Rydberg blockade on a ring of 13, at detuning Δ = 3

13 atoms are numbered around a ring, and first and second neighbours are blockaded. No such pair may be doubly excited. In units of half the Rabi frequency, H = −Σ σˣᵢ − Δk on the allowed configurations, where k counts excited atoms and Δ = 3. Bound the lowest energy E₀.

Bounds, including those on Hψ/ψ, ⟨k⟩ and the cliques' levels, are rounded outwards (lower ones down, upper ones up) unless marked ≈. Widths come from the printed bounds.

Keeping the blockade only inside the cliques {1,2,13}, {3,4,5}, {6,7,8}, {9}, {10,11,12} enlarges the space, which can only lower the energy. Each clique is then a superatom whose drive grows as √size, with lowest level −(3 + √(9 + 4×3))/2 > −3.792 and −(3 + √(9 + 4×1))/2 > −3.303, so E₀ ≥ −4×3.792 − 3.303 = −18.471.

Off-diagonal elements are ≤ 0, so E₀ ≥ min Hψ/ψ for any ψ > 0 (Barta). The N(k) configurations with k excitations leave at most F(k) atoms free to be excited. Take ψ = 1.18ᵏ. Then Hψ/ψ (last column) is lowest for an excited set that leaves the most free:
k | N | such a set | its free atoms | F | −k/1.18 − 3k − 1.18F ≥
0 | 1 | {} | {1…13} | 13 | −15.34
1 | 13 | {1} | {4…11} | 8 | −13.29
2 | 52 | {1,4} | {7…11} | 5 | −13.6
3 | 65 | {1,4,7} | {10,11} | 2 | −13.91
4 | 13 | {1,4,7,10} | {} | 0 | −15.39
So this ψ gives E₀ ≥ −15.39. From above, ψ = 2.6ᵏ weights the rows by N×6.76ᵏ ≈ 1, 87.9, 2376, 20,080, 27,148. The unrounded weights give ⟨k⟩ ≥ 3.4948, so E₀ ≤ −(3 + 2/2.6)⟨k⟩ ≤ −13.17.

Now let ψ be any function of k. Barta gives E₀ ≥ −14.45 if every ratio r(k) = ψ(k+1)/ψ(k) has F(k)r(k) ≤ 14.45 − 3k − k/r(k−1). Rounding each down:
  r(0) = 14.45/13 → 1.111
  r(1) = (14.45 − 3 − 1/1.111)/8 → 1.318
  r(2) = (14.45 − 6 − 2/1.318)/5 → 1.386
  r(3) = (14.45 − 9 − 3/1.386)/2 → 1.642
and finally 14.45 − 12 − 4/1.642 ≈ 0.014 ≥ 0. This is a tridiagonal eigenproblem with squared off-diagonals (k+1)F(k) = 13, 16, 15, 8. Rayleigh's upper bound replaces F(k) by its mean (k+1)N(k+1)/N(k), giving 13, 2²×52/13 ≈ 16.0, 3²×65/52 ≈ 11.3, 4²×13/65 ≈ 3.20.

Barta's and Rayleigh's bounds, each optimized separately, with parameters counted after symmetry and widths relative to the 1.8124 that driving provably gains below −12:
  ψ(k), from the two tridiagonal eigenvalues (4 parameters): [−14.4422, −13.3543], 60%
  × a factor per free atom (5 parameters): [−14.1155, −13.7254], 22%
  × pair factors at distance 2 in the blockade graph (6 parameters): [−13.8978, −13.7283], 9.4%
  eigenvector (all 144 configurations): [−13.8125, −13.8124]

With 6 parameters, the ψ found by minimizing ⟨H⟩ has min Hψ/ψ ≈ −20.33, while Barta's best ψ has ⟨H⟩ ≈ −13.62.

Eigenvectors also give E₀ ≥ −12.9537 at Δ = 2.75 and −14.6904 at 3.25. By concavity in Δ, the ground state's ⟨k⟩ lies between 4(13.8124 − 12.9537) = 3.4348 and 4(14.6904 − 13.8124) = 3.512. So a measurement finds one of the 13 maximum independent sets with probability ≥ ⟨k⟩ − 3 ≥ 0.4348 (numerically 0.58).